Bounds on BH₃⁶⁺ (75° rhombus, R = 1.25 bohr) carried over from other molecules

Two electrons move in the continuum around fixed nuclei: B, H(1), H(2) and H(3) go round a rhombus of side R, whose angle at B is 75°, where R = 1.25. In atomic units Ĥ = h₁ + h₂ + 1/r₁₂, with h = −∇²/2 − 5/r_B − 1/r_H(1) − 1/r_H(2) − 1/r_H(3). Energies omit the nuclear repulsion, 2·1/1.25 + 2·5/1.25 + 1/1.522 + 5/1.983 ≈ 12.778. The point group is C2v, with B at (0, 0, 0.50), H(1) at (0, 0.76, −0.50), H(2) at (0, 0, −1.49) and H(3) at (0, −0.76, −0.50). How well do certified results for other charges and sizes bound the energy E of its lowest singlet and triplet, with no new integral?

Bounds are rounded outwards (lower ones down, upper ones up), with L/κ and its weighted sum rounded down and the cost of missing charge up. Percentages come from the printed numbers.

Let another molecule have the certified lower bound L, and fit on some of these centres when enlarged κ times. Scaling gives κT − ΣZ/r + 1/r₁₂ ≥ L/κ with its charges Z, where T is the kinetic energy. Averaging over equivalent placings shares those charges out. From a library of solved molecules of comparable charge and size, a linear program picks some, with weights w that use no more repulsion than Ĥ has (Σw ≤ 1), and leave a share t = 1 − Σwκ ≥ 0 of T. If charges totalling z are missing once w is rounded down, they and tT are bounded like a hydrogenic atom, which costs z²/t for singlets and 5z²/(8t) for triplets. Then E is at least Σ wL/κ less that cost. Each row names a molecule, its charges and the centres that it is put on, and κ is the first two centres' distance here over that in the molecule (rounded up if irrational). The linear program is run with molecules of up to two, three and then four centres, and a run is left out if it closes under a tenth of the remaining gap to the direct upper bound below.

singlets of diatomics | L | κ | Z at B | Z at H(1) | Z at H(2) | L/κ | w
BeLi⁵⁺ (4, 3) on B, H(1) | −18.705 | 1.25/1.25 = 1 | 4 | 1.5 | 0 | −18.705 | 0.075
BeLi⁵⁺ (4, 3) on B, H(2) | −16.063 | 1.983383/2.5 ≈ 0.79336 | 4 | 0 | 3 | −20.247 | 0.27
BHe⁵⁺ (5, 2) on B, H(1) | −25.252 | 1.25/1.25 = 1 | 5 | 1 | 0 | −25.252 | 0.481
NB¹⁰⁺ (7, 5) on B, H(2) | −52.809 | 1.983383/1.25 ≈ 1.58671 | 7 | 0 | 5 | −33.283 | 0.037
NC¹¹⁺ (7, 6) on B, H(1) | −56.939 | 1.25/1 = 1.25 | 7 | 3 | 0 | −45.552 | 0.135
weighted sum |  | 0.99766547 | 4.989 | 0.9985 | 0.995 | −26.3968 | 0.998

With z = 0.011 + 2·0.0015 + 0.005 and t = 0.00233453, E ≥ −26.3968 − 0.1547 = −26.5515. From above, the library's best singlet trial function for this shape, that of BeH₃⁵⁺ (4, 1, 1, 1) on B, H(1), H(2), H(3), with κ = 1, has T ≤ 13.532, 1/r₁₂ ≤ 2.172 and Σ1/r ≥ 7.325 at B, 1.640 at H(1)/H(3) and 1.029 at H(2), so E ≤ 13.532 + (2.172 − 5·7.325 − 2·1.640 − 1.029) ≤ −25.230.

triplets of diatomics | L | κ | Z at B | Z at H(1) | Z at H(2) | L/κ | w
LiHe³⁺ (3, 2) on B, H(1) | −8.111 | 1.25/2.5 = 0.5 | 3 | 1 | 0 | −16.222 | 0.226
BeLi⁵⁺ (4, 3) on B, H(1) | −17.246 | 1.25/1.25 = 1 | 4 | 1.5 | 0 | −17.246 | 0.297
BHe⁵⁺ (5, 2) on B, H(1) | −19.284 | 1.25/1.25 = 1 | 5 | 1 | 0 | −19.284 | 0.023
BLi⁶⁺ (5, 3) on B, H(1) | −21.731 | 1.25/1.5 = 5/6 | 5 | 1.5 | 0 | −26.078 | 0.202
OBe¹⁰⁺ (8, 4) on B, H(2) | −49.039 | 1.983383/1.25 ≈ 1.58671 | 8 | 0 | 4 | −30.907 | 0.25
weighted sum |  | 1197613/1200000 | 4.991 | 0.9975 | 1 | −22.2263 | 0.998

With z = 0.009 + 2·0.0025 and t = 2387/1200000, E ≥ −22.2263 − 0.0616 = −22.2879.

triplets of up to four centres | L | κ | Z at B | Z at H(1) | Z at H(2) | L/κ | w
BeHe⁴⁺ (4, 2) on B, H(1) | −12.552 | 1.25/2 = 0.625 | 4 | 1 | 0 | −20.084 | 0.283
NLi⁸⁺ (7, 3) on B, H(1) | −36.547 | 1.25/1.25 = 1 | 7 | 1.5 | 0 | −36.547 | 0.078
FLi¹⁰⁺ (9, 3) on B, H(2) | −55.059 | 1.983383/1.25 ≈ 1.58671 | 9 | 0 | 3 | −34.701 | 0.181
LiHe₂H⁶⁺ (3, 2, 1, 2) on B, H(1), H(2), H(3) | −14.030 | 1.25/1.25 = 1 | 3 | 2 | 1 | −14.030 | 0.141
BeH₃⁵⁺ (4, 1, 1, 1) on B, H(1), H(2), H(3) | −14.281 | 1.25/1.25 = 1 | 4 | 1 | 1 | −14.281 | 0.315
weighted sum |  | 0.99806951 | 4.99 | 0.997 | 0.999 | −21.2921 | 0.998

With z = 0.01 + 2·0.003 + 0.001 and t = 0.00193049, E ≥ −21.2921 − 0.0936 = −21.3857. From above, the library's best triplet trial function for this shape, that of BeH₃⁵⁺ (4, 1, 1, 1) on B, H(1), H(2), H(3), with κ = 1, has T ≤ 9.995, 1/r₁₂ ≤ 0.788 and Σ1/r ≥ 4.900 at B, 1.967 at H(1)/H(3) and 1.525 at H(2), so E ≤ 9.995 + (0.788 − 5·4.900 − 2·1.967 − 1.525) ≤ −19.176.

Solving this system directly shows the losses. In brackets is each bound's distance from the direct upper bound, relative to the ionization energy (the ion's ground energy, from a separate trial function, less this level's upper bound: −14.610 + 26.256 = 11.646 for ¹A₁, −14.610 + 19.746 = 5.136 for ³A₁):

spin | direct enclosure | direct, without electron repulsion | carried lower bounds | carried upper bound
singlet | [−26.2565497, −26.2565328] | −29.234 (26%) | −26.5515 (2.5%) | −25.230 (8.8%)
triplet | [−19.746542, −19.746233] | −20.717 (19%) | −22.2879 (49%), −21.3857 (32%) | −19.176 (11%)

The carried bounds alone put the triplet at least 3.8443 above the singlet.